From DQ towards DQG, one inequality at a time: the ozone radical cation (O₃⁺) with O1–O2 at 2 Å, (5e, 5o)

The model geometry is C2v, with these bond lengths in Å: O1–O2, O2–O3 1.19. Angle: O1–O2–O3 136°. From there O1–O2 is set to 2 Å, the pieces moving rigidly. H is the Coulomb Hamiltonian of 5 electrons in the 5 natural orbitals of a ²A′ CASSCF/cc-pVDZ solution, with 9 inner orbitals (8 a′, 1 a″) kept full. This finite model is defined by its integrals in double precision, and its lower bounds say nothing about the continuum.

Orbitals (Cs labels; main atomic weights):
1 (a′): mixed; O1 2p 60%, O3 2p 32%
2 (a″): mixed π; O1 2p 54%, O3 2p 33%
3 (a′): O1 2p
4 (a″): π*(O–O); O1 2p 45%, O3 2p 34%
5 (a′): in-plane π*(O2–O3); O2 2p 35%, O3 2p 31%, O1 2p 31%

The determinant Φ with occupations |22100⟩ and unpaired spins up lies at −223.5777 hartree. E is H's lowest doublet eigenvalue, in millihartree (mEh) from there, and −E will be called the correlation energy. Starting from the DQ lower bound, how much does each short violated inequality of type G buy?

Energy bounds are rounded outwards (lower ones down, upper ones up). The gaps and percentages that follow come from the printed numbers.

⟨H⟩ is linear in the one- and two-electron density matrices (the moments), so its minimum under conditions that every state obeys is a lower bound, here certified in interval arithmetic. The minimizing moments are called the optimum. With annihilators a, occupations n = a†a and their total N, ⟨B†B⟩ ≥ 0 for any linear combination B of monomials aa (D), a†a† (Q) or a†a (G). With S_z = S = 1/2, the sum rules are ⟨X(N↑ − 3)⟩ = ⟨X(N↓ − 2)⟩ = ⟨XS₊⟩ = 0 for X = 1 or a†a.

Full CI (39 ²A′ functions) gives a state Ψ with the leading weights |22100⟩ 0.325, |20120⟩ 0.190, |21110⟩ 0.156, |11111⟩ 0.096, |02102⟩ 0.061, |12101⟩ 0.057 and occupations 1.531, 1.171, 1.000, 0.830, 0.469. With such a weight, Φ may lie well above the Hartree–Fock determinant, which would make relative gaps look smaller. Ψ proves E ≤ −401.3 and is numerically exact, so a lower bound's gap to that is its own slack. DQ gives E ≥ −1234.7, a gap of 208% of the correlation energy, and DQG gives E ≥ −421.8 (5.1%, in 0.1 s). Each step below finds a few monomials that expose a violation in the last optimum, imposes the condition on all their combinations (a small block of its matrix), and minimizes again. Progress is given as a share of the way from DQ to DQG. Moments are uncertified, and those of the DQ optimum include the occupations 1.037, 1.002, 1.000, 0.998, 0.963.

Step 1. The optimum violates G on orbitals 2 [mixed π], 3 [O1 2p] and 4 [π*(O–O)]. Take B₁ = a†₃↑a₂↓ and B₂ = a†₃↑a₄↓.
rounded mean of | Ψ | DQ
B₁†B₁ = n₂↓(1−n₃↑) = n₂↓ − n₂↓n₃↑ | 0.038 | 0.043
B₂†B₂ = (1−n₃↑)n₄↓ = n₄↓ − n₃↑n₄↓ | 0.024 | −0.021
B₁†B₂ = (1 − n₃↑)a†₂↓a₄↓ | −0.001 | 0.407
The last column's −0.021 for B₂ is already impossible, and the cross term makes it worse. For B = B₁ − B₂, ⟨B†B⟩ = 0.043 − 0.021 − 2×0.407 = −0.792, against 0.064 in Ψ. Then E ≥ −1234.4, up by 0.3, and 0.04% of the way.

Step 2. The optimum violates G on orbitals 2 [mixed π], 3 [O1 2p] and 4 [π*(O–O)]. Take B₁ = a†₂↑a₃↓ and B₂ = a†₄↑a₃↓.
rounded mean of | Ψ | after step 1
B₁†B₁ = (1−n₂↑)n₃↓ = n₃↓ − n₂↑n₃↓ | 0.024 | 0.014
B₂†B₂ = n₃↓(1−n₄↑) = n₃↓ − n₃↓n₄↑ | 0.038 | −0.025
B₁†B₂ = −n₃↓a†₄↑a₂↑ | −0.001 | 0.423
The last column's −0.025 for B₂ is already impossible, and the cross term makes it worse. For B = B₁ − B₂, ⟨B†B⟩ = 0.014 − 0.025 − 2×0.423 = −0.857, against 0.064 in Ψ. Then E ≥ −1233.8, up by 0.6, and 0.1% of the way.

Step 3. The optimum violates G on orbitals 2 [mixed π] and 4 [π*(O–O)]. Take B₁ = a†₄↓a₂↓ and B₂ = a†₂↑a₄↑.
rounded mean of | Ψ | after step 2
B₁†B₁ = n₂↓(1−n₄↓) = n₂↓ − n₂↓n₄↓ | 0.490 | 0.116
B₂†B₂ = (1−n₂↑)n₄↑ = n₄↑ − n₂↑n₄↑ | 0.319 | 0.093
B₁†B₂ = a†₂↓a₄↓a†₂↑a₄↑ = a†₂↑a†₂↓a₄↓a₄↑ | −0.347 | −0.279
In the last column the cross term's size exceeds the Cauchy–Schwarz limit √(0.116×0.093) = 0.104. For B = B₁ + B₂, ⟨B†B⟩ = 0.116 + 0.093 − 2×0.279 = −0.349, against 0.115 in Ψ. Then E ≥ −1233.7, up by 0.1, and 0.1% of the way.

Step 4. The optimum violates G on orbitals 2 [mixed π], 3 [O1 2p] and 5 [in-plane π*(O2–O3)]. Take B₁ = a†₂↑a₂↓ and B₂ = a†₅↑a₃↓.
rounded mean of | Ψ | after step 3
B₁†B₁ = (1−n₂↑)n₂↓ = n₂↓ − n₂↑n₂↓ | 0.077 | 0.191
B₂†B₂ = n₃↓(1−n₅↑) = n₃↓ − n₃↓n₅↑ | 0.104 | −0.013
B₁†B₂ = a†₂↓a₂↑a†₅↑a₃↓ = a†₂↓a†₅↑a₃↓a₂↑ | 0.000 | −0.190
The last column's −0.013 for B₂ is already impossible, and the cross term makes it worse. For B = B₁ + B₂, ⟨B†B⟩ = 0.191 − 0.013 − 2×0.190 = −0.202, against 0.181 in Ψ. Then E ≥ −1233.5, up by 0.2, and 0.1% of the way.

Step 5. The optimum violates G on orbitals 2 [mixed π], 3 [O1 2p], 4 [π*(O–O)] and 5 [in-plane π*(O2–O3)]. Take B₁ = a†₂↑a₄↓ and B₂ = a†₃↑a₅↓.
rounded mean of | Ψ | after step 4
B₁†B₁ = (1−n₂↑)n₄↓ = n₄↓ − n₂↑n₄↓ | 0.303 | 0.194
B₂†B₂ = (1−n₃↑)n₅↓ = n₅↓ − n₃↑n₅↓ | 0.022 | −0.020
B₁†B₂ = a†₄↓a₂↑a†₃↑a₅↓ = −a†₃↑a†₄↓a₅↓a₂↑ | 0.000 | 0.153
The last column's −0.020 for B₂ is already impossible, and the cross term makes it worse. For B = B₁ − B₂, ⟨B†B⟩ = 0.194 − 0.020 − 2×0.153 = −0.132, against 0.325 in Ψ. Then E ≥ −1233.4, up by 0.1, and 0.2% of the way.

Step 6. The optimum violates G on orbitals 1 [mixed], 2 [mixed π], 4 [π*(O–O)] and 5 [in-plane π*(O2–O3)]. Take B₁ = a†₄↑a₂↑, B₂ = a†₄↓a₂↓ and B₃ = a†₅↓a₁↓.
rounded mean of | Ψ | after step 5
B₁†B₁ = n₂↑(1−n₄↑) = n₂↑ − n₂↑n₄↑ | 0.492 | 0.257
B₂†B₂ = n₂↓(1−n₄↓) = n₂↓ − n₂↓n₄↓ | 0.490 | 0.256
B₃†B₃ = n₁↓(1−n₅↓) = n₁↓ − n₁↓n₅↓ | 0.703 | 0.175
B₁†B₂ = a†₂↑a₄↑a†₄↓a₂↓ = −a†₂↑a†₄↓a₄↑a₂↓ | −0.046 | −0.253
B₁†B₃ = a†₂↑a₄↑a†₅↓a₁↓ = −a†₂↑a†₅↓a₄↑a₁↓ | −0.068 | −0.252
B₂†B₃ = a†₂↓a₄↓a†₅↓a₁↓ = −a†₂↓a†₅↓a₄↓a₁↓ | 0.099 | −0.073
For B = B₁ + B₂ + B₃, the last column gives ⟨B†B⟩ = 0.257 + 0.256 + 0.175 − 2×0.253 − 2×0.252 − 2×0.073 = −0.468, against 1.655 in Ψ. Then E ≥ −1233.3, up by 0.1, and 0.2% of the way.

Step 7. The optimum violates G on orbitals 1 [mixed], 3 [O1 2p] and 5 [in-plane π*(O2–O3)]. Take B₁ = a†₃↑a₅↓ and B₂ = a†₃↑a₁↓.
rounded mean of | Ψ | after step 6
B₁†B₁ = (1−n₃↑)n₅↓ = n₅↓ − n₃↑n₅↓ | 0.022 | 0.014
B₂†B₂ = n₁↓(1−n₃↑) = n₁↓ − n₁↓n₃↑ | 0.104 | 0.010
B₁†B₂ = (1 − n₃↑)a†₅↓a₁↓ | 0.001 | 0.103
In the last column the cross term's size exceeds the Cauchy–Schwarz limit √(0.014×0.010) = 0.012. For B = B₁ − B₂, ⟨B†B⟩ = 0.014 + 0.010 − 2×0.103 = −0.182, against 0.124 in Ψ. Then E ≥ −1232.3, up by 1.0, and 0.3% of the way.

Step 8. The optimum violates G on orbitals 1 [mixed], 2 [mixed π], 4 [π*(O–O)] and 5 [in-plane π*(O2–O3)]. Take B₁ = a†₂↑a₄↑, B₂ = a†₅↑a₁↑ and B₃ = a†₄↓a₂↓.
rounded mean of | Ψ | after step 7
B₁†B₁ = (1−n₂↑)n₄↑ = n₄↑ − n₂↑n₄↑ | 0.319 | 0.386
B₂†B₂ = n₁↑(1−n₅↑) = n₁↑ − n₁↑n₅↑ | 0.703 | 0.265
B₃†B₃ = n₂↓(1−n₄↓) = n₂↓ − n₂↓n₄↓ | 0.490 | 0.239
B₁†B₂ = a†₄↑a₂↑a†₅↑a₁↑ = −a†₄↑a†₅↑a₂↑a₁↑ | 0.075 | −0.097
B₁†B₃ = a†₄↑a₂↑a†₄↓a₂↓ = a†₄↑a†₄↓a₂↓a₂↑ | −0.347 | −0.302
B₂†B₃ = a†₁↑a₅↑a†₄↓a₂↓ = −a†₁↑a†₄↓a₅↑a₂↓ | −0.066 | −0.251
For B = B₁ + B₂ + B₃, the last column gives ⟨B†B⟩ = 0.386 + 0.265 + 0.239 − 2×0.097 − 2×0.302 − 2×0.251 = −0.410, against 0.836 in Ψ. Then E ≥ −1232.2, up by 0.1, and 0.3% of the way.

Step 9. The optimum violates G on orbitals 2 [mixed π], 3 [O1 2p] and 4 [π*(O–O)]. Take B₁ = a†₃↑a₂↑, B₂ = a†₃↓a₄↓ and B₃ = a†₃↑a₄↑.
rounded mean of | Ψ | after step 8
B₁†B₁ = n₂↑(1−n₃↑) = n₂↑ − n₂↑n₃↑ | 0.164 | 0.255
B₂†B₂ = (1−n₃↓)n₄↓ = n₄↓ − n₃↓n₄↓ | 0.328 | 0.250
B₃†B₃ = (1−n₃↑)n₄↑ = n₄↑ − n₃↑n₄↑ | 0.150 | 0.226
B₁†B₂ = a†₂↑a₃↑a†₃↓a₄↓ = a†₂↑a†₃↓a₄↓a₃↑ | −0.206 | −0.200
B₁†B₃ = (1 − n₃↑)a†₂↑a₄↑ | 0.001 | 0.197
B₂†B₃ = a†₄↓a₃↓a†₃↑a₄↑ = −a†₃↑a†₄↓a₄↑a₃↓ | 0.064 | 0.204
For B = B₁ + B₂ − B₃, the last column gives ⟨B†B⟩ = 0.255 + 0.250 + 0.226 − 2×0.200 − 2×0.197 − 2×0.204 = −0.471, against 0.100 in Ψ. Then E ≥ −1231.9, up by 0.3, and 0.3% of the way.

Step 10. The optimum violates G on orbitals 1 [mixed], 3 [O1 2p] and 5 [in-plane π*(O2–O3)]. Take B₁ = a†₁↑a₃↓ and B₂ = a†₅↑a₃↓.
rounded mean of | Ψ | after step 9
B₁†B₁ = (1−n₁↑)n₃↓ = n₃↓ − n₁↑n₃↓ | 0.022 | 0.015
B₂†B₂ = n₃↓(1−n₅↑) = n₃↓ − n₃↓n₅↑ | 0.104 | 0.009
B₁†B₂ = −n₃↓a†₅↑a₁↑ | 0.001 | 0.090
In the last column the cross term's size exceeds the Cauchy–Schwarz limit √(0.015×0.009) = 0.012. For B = B₁ − B₂, ⟨B†B⟩ = 0.015 + 0.009 − 2×0.090 = −0.156, against 0.124 in Ψ. Then E ≥ −1231.1, up by 0.8, and 0.4% of the way.

Some later steps, taken in the same way:
step | type | the block's lowest eigenvalue | E ≥ | of the way | gap over −E
15 | G | −0.067 | −1227.7 | 0.9% | 206%
20 | G | −0.054 | −1227.1 | 0.9% | 206%
30 | G | −0.027 | −1225.1 | 1.2% | 205%
40 | G | −0.017 | −1224.3 | 1.3% | 205%

At step 10, withdrawing the block of step 1, 2, 3, 4, 5, 6, 7, 8, 9 or 10 would cost 1.4, 1.2, under 0.1, 0.1, 0.1, under 0.1, 1.0, 0.2, 0.2 or 0.8 mEh. After step 40, the whole matrix still has an eigenvalue of −0.93 in G.